Inner projections for two anyons with statistics parameter 2/5 in a trap, with van der Waals repulsion

Two anyons in a plane gain the phase exp(iπα), α = 2/5, on exchange, and their wavefunction vanishes at contact. They have H = ½(p₁² + p₂² + r₁² + r₂²) + V in oscillator units, with V = 300/r⁶ at distance r. E is the lowest level with relative angular momentum −2 + α and an unexcited centre of mass.

Bounds are rounded outwards (lower ones down, upper ones up). Gaps come from the printed numbers.

Write the state as f(r) times the free r^(8/5) exp(−r²/4). On f, H = 18/5 + K + V, and means ⟨…⟩ have the weight r^(21/5) exp(−r²/2). Here Krᵏ = k rᵏ − k(k + 16/5) rᵏ⁻², so Kr = −(21/5)/r + r and Kr² = −52/5 + 2r². Its levels are 0, 2, 4, … ⟨Krᵏ⟩ = 0 and ⟨r⟩ = μ = √2 Γ(31/10)/Γ(13/5) ≈ 2.173930 give ⟨r⁻¹⟩ = (5/21)μ, ⟨r²⟩ = 26/5, ⟨r³⟩ = (31/5)μ, ⟨r⁴⟩ = 936/25, ⟨r⁵⟩ = (1271/25)μ, ⟨r⁶⟩ = 43056/125, ⟨r⁷⟩ = (64821/125)μ, ⟨r⁸⟩ = 2411136/625, ⟨r⁹⟩ = (3954081/625)μ and ⟨r¹⁰⟩ = 159134976/3125.

Schwarz's inequality gives V ≥ |g⟩⟨g|/⟨g²/V⟩ for any g. Choosing g = (K − ε)f makes this weaker repulsion solvable: it lifts as many of K's levels above ε as the quadratic form G = ⟨fg⟩ + ⟨g²/V⟩ has negative directions. Try f = 1, with Kf = 0 and 1/V = r⁶/300:
⟨r⁶f²⟩ = ⟨r⁶⟩ = 43056/125.
So G = (3588/3125)ε² − ε, negative from 0 to 0.871. Hence E − 18/5 ≥ 0.870.

At ε = 1.582, one level must be lifted:
f = 1 − 0.04r − 0.55r²
g = 0.168/r + 4.138 + 0.02328r − 0.2299r²
⟨fg⟩ ≈ ⟨0.168/r + 4.13128 − 0.23464r − 2.5067312r² − 0.003608r³ + 0.126445r⁴⟩ ≈ −4.64139
⟨g²/V⟩ ≈ ⟨0.00009408r⁴ + 0.00463456r⁵ + 0.057102887r⁶ + 0.0003847296r⁷ − 0.0063403681r⁸ − 0.00003568048r⁹ + 0.00017618003r¹⁰⟩ ≈ 4.63938.
G ≈ −0.00201 < 0, so E − 18/5 ≥ 1.582. Bazley's projection on 1, 2, 4, 8 and 16 of K's eigenfunctions gives 0.870, 1.582, 1.607, 1.6559 and 1.66411.

Building f from the first n of 1, r, r², …, with Rayleigh–Ritz in r, r², r³, …, encloses E − 18/5. Gaps are relative to V's shift of this level, about 1.66.
n | lower | upper | gap | time
2 | 1.36 | 2.29 | 56% | 9 ms
3 | 1.58 | 1.74 | 9.6% | 10 ms
4 | 1.649 | 1.697 | 2.9% | 10 ms
6 | 1.656 | 1.672 | 0.96% | 20 ms
8 | 1.6638 | 1.6681 | 0.26% | 30 ms
12 | 1.66478 | 1.66526 | 0.029% | 60 ms
16 | 1.664892 | 1.664964 | 0.0043% | 0.13 s
24 | 1.6649130 | 1.6649153 | 0.00014% | 0.27 s
So 5.2649130 ≤ E ≤ 5.2649153.